Density-matrix bounds for MgNC as the C–N bond stretches, (7e, 7o)

The model geometry is linear, with these bond lengths in Å: Mg–N 1.95; C–N 1.18. From there C–N is set to r = 1, 1.18, 1.4, 1.7, 2 and 2.4 Å, the pieces moving rigidly. At each point H is the Coulomb Hamiltonian of 7 electrons in the 7 natural orbitals of a ²A₁ CASSCF/cc-pVDZ solution, with 9 inner orbitals (7 a₁, 1 b₁, 1 b₂) kept full. This finite model is defined by its integrals in double precision, and its lower bounds say nothing about the continuum.

Orbitals at 1.18 Å (C2v labels; main atomic weights):
1 (a₁): σ(C–N); N 2p 45%, C 2p 39%
2 (b₁), 3 (b₂): π(C–N); N 2p 66%, C 2p 33%
4 (a₁): σ on Mg; Mg 3s 77%, Mg 3p 18%
5 (b₁), 6 (b₂): π*(C–N); C 2p 62%, N 2p 34%
7 (a₁): σ*(C–N); C 2p 35%, N 2p 22%, C 2s 21%

E(r) is H's lowest doublet eigenvalue, in millihartree (mEh) from −291.938 hartree. The correlation energy will mean its depth below Φ, the high-spin determinant of these orbitals with most weight in that state. How do the lower bounds hold up along this path, and what do they prove about its shape?

Energy bounds are rounded outwards (lower ones down, upper ones up). The gaps and percentages that follow come from the printed numbers.

⟨H⟩ is linear in the one- and two-electron density matrices (the moments), so its minimum under conditions that every state obeys is a lower bound, here certified in interval arithmetic. The minimizing moments are called the optimum. With annihilators a, occupations n = a†a and their total N, ⟨B†B⟩ ≥ 0 for any linear combination B of monomials aa (D), a†a† (Q) or a†a (G). For aaa (T1) or a†aa (T2), the three-electron terms cancel in ⟨B†B + BB†⟩ ≥ 0. With S_z = S = 1/2, the sum rules are ⟨X(N↑ − 4)⟩ = ⟨X(N↓ − 3)⟩ = ⟨XS₊⟩ = 0 for X = 1 or a†a.

Full CI gives the trial state Ψ (²A₁), which is numerically exact, so the gaps below are the lower bounds' own slack.
r | natural occupations | weight of Φ | correlation energy | E ≤
1 Å | 1.99 1.97 1.97 1.00 0.03 0.03 0.01 | 0.97 | 82.1 | 8.001
1.18 Å | 1.98 1.96 1.96 1.00 0.04 0.04 0.02 | 0.95 | 104 | −104.614
1.4 Å | 1.97 1.93 1.93 1.00 0.07 0.07 0.03 | 0.92 | 136 | −53.639
1.7 Å | 1.93 1.86 1.86 1.00 0.14 0.14 0.07 | 0.84 | 190 | 76.20
2 Å | 1.89 1.73 1.73 1.00 0.27 0.27 0.12 | 0.71 | 255 | 177.34
2.4 Å | 1.96 1.22 1.22 1.00 0.78 0.78 0.04 | 0.28 | 367 | 244.983
At 2.4 Å, Φ is a poor reference. It may lie well above the Hartree–Fock determinant, which would make the relative gaps there look smaller.

Lower bounds, with each gap as a share of the correlation energy:
r | DQ | DQG | DQG+T1 | DQG+T1+T2
1 Å | −344 (429%) | 6.040 (2.4%) | 6.635 (1.7%) | 7.769 (0.28%)
1.18 Å | −595 (472%) | −107.80 (3.1%) | −106.95 (2.2%) | −105.094 (0.46%)
1.4 Å | −759 (519%) | −59.38 (4.2%) | −58.02 (3.2%) | −54.720 (0.79%)
1.7 Å | −951 (541%) | 63.75 (6.6%) | 66.49 (5.1%) | 73.28 (1.5%)
2 Å | −1141 (517%) | 155.8 (8.4%) | 160.45 (6.6%) | 170.91 (2.5%)
2.4 Å | −1046 (352%) | 233.04 (3.3%) | 238.32 (1.8%) | 243.286 (0.46%)
mean seconds | 0.1 | 0.3 | 0.6 | 3.4

Next is the DQG optimum, uncertified. An eigenvalue is the least value of a condition's mean square over B with coefficients of norm 1 (– if above −10⁻⁵). At 2.4 Å another doublet is so close that the optimum may resemble a mixture of states.
r | DQG gap | largest difference from Ψ's occupations | T1 eigenvalue | T2 eigenvalue | gap closed by T1
1 Å | 1.961 | 0.0020 | −0.00080 | −0.0011 | 30%
1.18 Å | 3.186 | 0.0044 | −0.0011 | −0.0017 | 27%
1.4 Å | 5.741 | 0.010 | −0.0024 | −0.0044 | 24%
1.7 Å | 12.45 | 0.028 | −0.0079 | −0.014 | 22%
2 Å | 21.54 | 0.037 | −0.024 | −0.037 | 22%
2.4 Å | 11.943 | 0.063 | −0.031 | −0.058 | 44%

At 1.18 Å, Ψ has the leading weights |2221000⟩ 0.948, |2111110⟩ 0.015, |2021200⟩ 0.011 (digits are occupations of that point's natural orbitals, in order). The DQG optimum violates T2, for example on orbitals 4 [σ on Mg] and 7 [σ*(C–N)]. For B = a†₇↓a₄↓a₄↑ (braces are anticommutators), {B†, B} = n₄↑n₄↓(1−n₇↓) + (1−n₄↑)(1−n₄↓)n₇↓ = n₇↓ + n₄↑n₄↓ − n₄↑n₇↓ − n₄↓n₇↓ has the rounded mean 0.0000 in Ψ, but −0.0006 in that optimum. Alone, this inequality gives E ≥ −107.78, closing 0.6% of the gap.

That optimum also violates T1, for example on orbitals 1 [σ(C–N)] and 4 [σ on Mg]. For B = a₄↓a₄↑a₁↓, {B†, B} = n₁↓n₄↑n₄↓ + (1−n₁↓)(1−n₄↑)(1−n₄↓) = 1 − n₁↓ − n₄↑ − n₄↓ + n₁↓n₄↑ + n₁↓n₄↓ + n₄↑n₄↓ has the rounded mean 0.0000 in Ψ, but −0.0005 in that optimum. Alone, this inequality gains next to nothing.

At 2 Å, where the DQG gap is largest in mEh, Ψ has the leading weights |2221000⟩ 0.710, |2021200⟩ 0.064, |2201020⟩ 0.064. The DQG optimum violates T1, for example on orbitals 2 [π(C–N)] and 4 [σ on Mg]. For B = a₄↓a₄↑a₂↓, {B†, B} = n₂↓n₄↑n₄↓ + (1−n₂↓)(1−n₄↑)(1−n₄↓) = 1 − n₂↓ − n₄↑ − n₄↓ + n₂↓n₄↑ + n₂↓n₄↓ + n₄↑n₄↓ has the mean 0.001 in Ψ, but −0.008 in that optimum. Alone, this inequality gains next to nothing.

That optimum also violates T2, for example on orbitals 4 [σ on Mg] and 5 [π*(C–N)]. For B = a†₅↑a₄↓a₄↑, {B†, B} = n₄↑n₄↓(1−n₅↑) + (1−n₄↑)(1−n₄↓)n₅↑ = n₅↑ + n₄↑n₄↓ − n₄↑n₅↑ − n₄↓n₅↑ has the mean 0.001 in Ψ, but −0.007 in that optimum. Alone, this inequality gains next to nothing.

At 2.4 Å, Ψ has the leading weights |2221000⟩ 0.285, |2111110⟩ 0.175, |2021200⟩ 0.145. The DQG optimum violates T1, for example on orbitals 2 [π(C–N)] and 5 [π*(C–N)]. For B = a₅↓a₅↑a₂↓, {B†, B} = n₂↓n₅↑n₅↓ + (1−n₂↓)(1−n₅↑)(1−n₅↓) = 1 − n₂↓ − n₅↑ − n₅↓ + n₂↓n₅↑ + n₂↓n₅↓ + n₅↑n₅↓ has the rounded mean 0.000 in Ψ, but −0.010 in that optimum. Alone, this inequality, the better of two tried, gives E ≥ 233.06, closing 0.2% of the gap.

One point's lower bound and another's upper bound enclose E(2.4 Å) − E(1.18 Å), which the trial energies put at 349.597.
conditions | at least | at most | width over that
DQG | 233.04 − (−104.614) = 337.654 | 244.983 − (−107.80) = 352.783 | 4.3%
DQG+T1 | 238.32 − (−104.614) = 342.934 | 244.983 − (−106.95) = 351.933 | 2.6%
DQG+T1+T2 | 243.286 − (−104.614) = 347.9 | 244.983 − (−105.094) = 350.077 | 0.62%
DQG proves that 1.18 Å is the lowest of these points in this orbital space, whereas DQ cannot rule out 1 Å, 1.4 Å, 1.7 Å, 2 Å or 2.4 Å.